Whole electrons as constraints: ClF⁺ as its bond stretches, (9e, 6o)

The bond length is set to r = 1.55, 3.1, 3.9 and 5 Å. At each point H is the Coulomb Hamiltonian of 9 electrons in the 6 active orbitals of a ²A₂ CASSCF/cc-pVDZ solution, with 8 inner orbitals (6 a₁, 1 b₁, 1 b₂) kept full. The orbitals are instead those of ²B₁ at 1.55 Å. This finite model is defined by its integrals in double precision, and its lower bounds say nothing about the continuum.

The active orbitals are rotated to diagonalize their Löwdin population on one side of the bond, A (F), assigned to A if that exceeds ½, and made natural within each side. At 5 Å, A has orbitals 1, 2 and 3 of these (C2v labels):
1 (b₁): F 2pπ
2 (a₁): F 2pσ
3 (b₂): F 2pπ
4 (b₂): Cl 3pπ
5 (a₁): Cl 3pσ
6 (b₁): Cl 3pπ

E(r) is H's lowest doublet eigenvalue, in millihartree (mEh) from −558.449 hartree, and the stretching energy is E(5 Å) − E(1.55 Å). Do the density-matrix lower bounds share out fractions of an electron, and what does it buy to forbid that?

Energy bounds are rounded outwards (lower ones down, upper ones up). The gaps and percentages that follow come from the printed numbers, and are rounded up where marked ≤.

⟨H⟩ is linear in the one- and two-electron density matrices (the moments), so its minimum under conditions that every state obeys is a lower bound, here certified in interval arithmetic. The minimizing moments are called the optimum. With annihilators a, occupations n = a†a and their total N, ⟨B†B⟩ ≥ 0 for any linear combination B of monomials aa (D), a†a† (Q) or a†a (G). For aaa (T1) or a†aa (T2), the three-electron terms cancel in ⟨B†B + BB†⟩ ≥ 0. With S_z = S = 1/2, the sum rules are ⟨X(N↑ − 5)⟩ = ⟨X(N↓ − 4)⟩ = ⟨XS₊⟩ = 0 for X = 1 or a†a.

A count K, meaning a sum of occupations with integer coefficients, has integer eigenvalues, so ⟨(K − j)(K − j − 1)⟩ ≥ 0 for every whole j. This cut is linear in the moments. It says that if ⟨K⟩ has the fractional part f, then K's variance is at least f(1 − f), where G only asks for 0.

Full CI gives a numerically exact trial state Ψ, and a stretching energy of 44.036 mEh. Each lower bound below is followed by its gap to the trial energy, as a share of that. N_A counts the active electrons on A, and is listed by its mean and variance (rounded and uncertified). A ! marks a variance that no state could have.
r | E ≤ | N_A in Ψ | E ≥ by DQG | its N_A | E ≥ by DQG+T1+T2 | its N_A
1.55 Å | 0.313 | 4.993, 0.386 | −1.109 (3.2%) | 4.985, 0.379 | 0.312 (≤ 0.0023%) | 4.993, 0.386
3.1 Å | 41.588 | 4.997, 0.003 | 27.37 (32%) | 4.813, 0.002 ! | 28.84 (29%) | 4.811, 0.002 !
3.9 Å | 43.628 | 5.000, 0.000 | 22.3 (48%) | 4.787, 0.000 ! | 23.2 (46%) | 4.785, 0.000 !
5 Å | 44.349 | 5.000, 0.000 | 17.5 (61%) | 4.769, 0.000 ! | 18.2 (59%) | 4.768, 0.000 !
So at 5 Å, DQG and DQG+T1+T2 share the charge between the sides as no state or mixture of states could.

At 5 Å, Ψ has the leading weights |221211⟩ 1.00 (digits are occupations), and the mean occupations 2.00, 2.00, 1.00, 2.00, 1.00, 1.00. The DQG optimum has 1.40, 2.00, 1.37, 2.00, 1.12, 1.11. A search over coefficients 0 and ±1 now adds, one at a time, cuts that are violated by over 0.001 (n with no arrow counts both spins). Each line describes the optimum under the cuts above it, only the first few are shown, and a sum marked ≈ was taken before rounding.

From DQG, where E ≥ 17.5:
K = N_A = n₁ + n₂ + n₃ has the mean 1.398 + 2.000 + 1.371 ≈ 4.769 and, from its terms' variances and covariances, the variance 0.240 + 0.000 + 0.233 + 2(0.000 − 0.236 + 0.000) ≈ 0.000, below 0.769×0.231 = 0.178 (in Ψ, 5.000 and 0.000). Imposing ⟨(K − 4)(K − 5)⟩ ≥ 0 gives E ≥ 44.348, with 99.996% of the gap closed.

From DQG+T1+T2, where E ≥ 18.2:
K = N_A = n₁ + n₂ + n₃ has the mean 4.768 and the variance 0.000, below 0.768×0.232 = 0.178 (in Ψ, 5.000 and 0.000). Imposing ⟨(K − 4)(K − 5)⟩ ≥ 0 gives E ≥ 44.348, with 99.996% of the gap closed.

At 3.1 Å, the orbitals are 1 [F 2pπ, b₁], 2 [F 2pσ, a₁], 3 [F 2pπ, b₂], 4 [Cl 3pπ, b₂], 5 [Cl 3pσ, a₁] and 6 [Cl 3pπ, b₁], with the first 3 on A. Ψ has the leading weights |221211⟩ 0.996, |211221⟩ 0.0032, |212121⟩ 0.00050, |122112⟩ 0.00027, and the mean occupations 2.00, 2.00, 1.00, 2.00, 1.00, 1.00. The DQG optimum has 1.43, 2.00, 1.38, 2.00, 1.10, 1.09.

From DQG, where E ≥ 27.37:
K = N_A = n₁ + n₂ + n₃ has the mean 1.434 + 1.996 + 1.382 ≈ 4.813 and, from its terms' variances and covariances, the variance 0.246 + 0.004 + 0.236 + 2(−0.001 − 0.240 − 0.001) ≈ 0.002, below 0.813×0.187 = 0.152 (in Ψ, 4.997 and 0.003). Imposing ⟨(K − 4)(K − 5)⟩ ≥ 0 gives E ≥ 41.574, with 99.9% of the gap closed.

From DQG+T1+T2, where E ≥ 28.84:
K = N_A = n₁ + n₂ + n₃ has the mean 4.811 and the variance 0.002, below 0.811×0.189 = 0.153 (in Ψ, 4.997 and 0.003). Imposing ⟨(K − 4)(K − 5)⟩ ≥ 0 gives E ≥ 41.584, with 99.97% of the gap closed.

The lower bounds after a few rounds of such cuts, with the share of each gap that the cut for N_A alone closes, and that all of them close (– if the search found none violated by over 0.001, or there was no gap):
r | DQG and cuts | N_A alone | all cuts | DQG+T1+T2 and cuts | N_A alone | all cuts
1.55 Å | −1.109 (3.2%) | – | – | 0.312 (≤ 0.0023%) | – | –
3.1 Å | 41.574 (0.032%) | 99.9% (E ≥ 41.574) | 99.9% | 41.584 (0.0091%) | 99.97% (E ≥ 41.584) | 99.97%
3.9 Å | 43.627 (≤ 0.0023%) | 99.995% (E ≥ 43.627) | 99.995% | 43.627 (≤ 0.0023%) | 99.995% (E ≥ 43.627) | 99.995%
5 Å | 44.348 (≤ 0.0023%) | 99.996% (E ≥ 44.348) | 99.996% | 44.348 (≤ 0.0023%) | 99.996% (E ≥ 44.348) | 99.996%

At 5 Å, DQG with cuts (0.6 s, the whole search included) is tighter than DQG+T1+T2 without (1.9 s). In this orbital space the stretching energy is at least 17.5 − 0.313 = 17.187 mEh by DQG, and at least 44.348 − 0.313 = 44.035 by DQG+T1+T2 and cuts.